Enclosing the natural occupation numbers of cis-diazene

cis-Diazene, HNNH, is a chain H–N–N–H with dihedral angle τ (0° is cis), with its middle bond along z, lying in the yz plane when planar. It has N–H = 1.05 Å, N–N = 1.23 Å, ∠HNN = 113° and τ = 0°. Ĥ is the Coulomb Hamiltonian of 10 electrons (6 more are frozen) in 9 orbitals: 2b₂² 3a₁² 4a₁² 1b₁² 3b₂² of Hartree–Fock (RHF) in cc-pVDZ, and the 4 virtual combinations closest to the STO-3G space. Its rounded integrals define a finite-basis problem, not the continuum one. Energies are in mEh, with totals counted from E(RHF) = −109.997 Eh. The Fock levels are 2b₂ −916 (73% on N), 3a₁ −748 (70% on N), 4a₁ −570 (100% on N), 1b₁ −517 (100% on N), 3b₂ −399 (80% on N), 1a₂ 214 (100% on N), 5a₁ 457 (61% on H), 4b₂ 636 (52% on H) and 5b₂ 841 (99% on N). Percentages are uncertified weights of orbitals on sets of like atoms and, below, of vectors in excitations i → a of the RHF determinant (only the largest are listed).

ψ is the lowest of 1402 ¹A₁ states (in C₂v), and n₁ ≥ … ≥ n₉ are the eigenvalues of its spin-summed one-electron density matrix. Given sharp floors L under its energy and β under the next level, bound them from the energies E and occupations of trial states φ: Ritz vectors in the Hartree–Fock determinant's Krylov spaces. Bounds are rounded outwards. Widths are taken from the printed bounds; other table entries, intermediate steps and diagnostics use unrounded values.

As an exception, sums of occupations come from their rounded bounds. The margin (±) from Weyl's inequality is rounded up.

The second ¹A₁ level (82% 3b₂² → 1a₂²), rounded down, is β = 306. A verified Cholesky factorization of Ĥ − β plus a rank-one term proves that only ψ lies below it (this step needs the whole matrix, and is not timed below). A converged Temple bound gives L ≈ −114.232. By Eckart, the angle between φ and ψ has sin²θ ≤ (E − L)/(β − L). Half of any orbital's occupation is a probability, sin²α, and no measurement separates two states by more than their angle, so α moves by at most θ. By min–max this holds for each n_k.

Krylov 4 lies 1.9177 above L, so θ ≤ arcsin √(1.9177/420.232) ≈ 0.06761. Its n₆ = 0.0695 has α = 0.1875, so ψ's lies between 2 sin²(0.1875 − θ) and 2 sin²(0.1875 + θ), in [0.028, 0.128]. Its n₅ = 1.9373 has α = 1.3928, so ψ's lies between 2 sin²(1.3928 − θ) and 2 sin²(1.3928 + θ), in [1.881, 1.976]. Weyl's inequality with the trace distance gives only n₆ = 0.0695 ± 0.136, which does not even prove it positive. The last column divides by the uncertified true n₆ = 0.0860.
φ | dimension | ms to find φ | E − L | θ ≤ | true θ (uncertified) | n₅ of φ | of ψ | n₆ of φ | of ψ | width/n₆
RHF | 1 | <0.1 | 114 | 0.549 | 0.28 | 2 | [1.456, 2] | 0 | [0, 0.544] | 6.3
Krylov 2 | 2 | 3 | 17.8 | 0.208 | 0.13 | 1.9693 | [1.788, 2] | 0.0332 | [0, 0.218] | 2.5
Krylov 4 | 4 | 4 | 1.92 | 0.0677 | 0.044 | 1.9373 | [1.881, 1.976] | 0.0695 | [0.028, 0.128] | 1.2
Krylov 6 | 6 | 6 | 0.223 | 0.0231 | 0.015 | 1.9252 | [1.906, 1.942] | 0.0828 | [0.065, 0.103] | 0.44
Krylov 8 | 8 | 8 | 0.0266 | 0.00796 | 0.0063 | 1.9223 | [1.916, 1.929] | 0.0856 | [0.079, 0.093] | 0.16
Krylov 12 | 12 | 12 | 0.00130 | 0.00177 | 0.0013 | 1.9222 | [1.9208, 1.9236] | 0.0860 | [0.0845, 0.0875] | 0.035

With Krylov 12's θ ≤ 0.00177:
occupation | φ's natural orbital | in φ | α | in ψ
n₁ | 93% 4a₁ | 1.9889 | 1.4963 | [1.9883, 1.9895]
n₂ | 74% 2b₂ | 1.9878 | 1.4925 | [1.9872, 1.9884]
n₃ | 93% 3a₁ | 1.9733 | 1.4549 | [1.9724, 1.9741]
n₄ | 74% 3b₂ | 1.9719 | 1.4521 | [1.9711, 1.9728]
n₅ | 100% 1b₁ | 1.9222 | 1.3722 | [1.9208, 1.9236]
n₆ | 100% 1a₂ | 0.0860 | 0.2089 | [0.0845, 0.0875]
n₇ | 100% 5a₁ | 0.0281 | 0.1188 | [0.0272, 0.0290]
n₈ | 82% 4b₂ | 0.0256 | 0.1134 | [0.0248, 0.0264]
n₉ | 82% 5b₂ | 0.0162 | 0.0901 | [0.0155, 0.0169]

The weak occupations, from n₆ on, add up to [0.1520, 0.1598], while 10 less the others gives [0.1516, 0.1602]. Between 0.02 and 1.98, a common rule for choosing active orbitals, lie n₃ to n₈, and provably no others. Lowering L by 0.1 would widen n₆ to [0.073, 0.100], by 1 to [0.050, 0.130] and by 10 to [0.006, 0.251].

Varying N–N, with new orbitals, Krylov 12 gives:
N–N | E − L | β − L | θ ≤ | n₅ of φ | of ψ | n₆ of φ | of ψ
1.10 Å | 0.000731 | 479 | 0.00124 | 1.9469 (1b₁) | [1.9460, 1.9477] | 0.0610 (1a₂) | [0.0601, 0.0619]
1.23 Å | 0.00130 | 420 | 0.00177 | 1.9222 (1b₁) | [1.9208, 1.9236] | 0.0860 (1a₂) | [0.0845, 0.0875]
1.40 Å | 0.00148 | 369 | 0.00201 | 1.8789 (1b₁) | [1.8769, 1.8808] | 0.1294 (1a₂) | [0.1274, 0.1314]
1.50 Å | 0.00164 | 348 | 0.00217 | 1.8471 (1b₁) | [1.8447, 1.8494] | 0.1611 (1a₂) | [0.1587, 0.1635]

So n₆ rises at each step from 1.10 Å to 1.50 Å.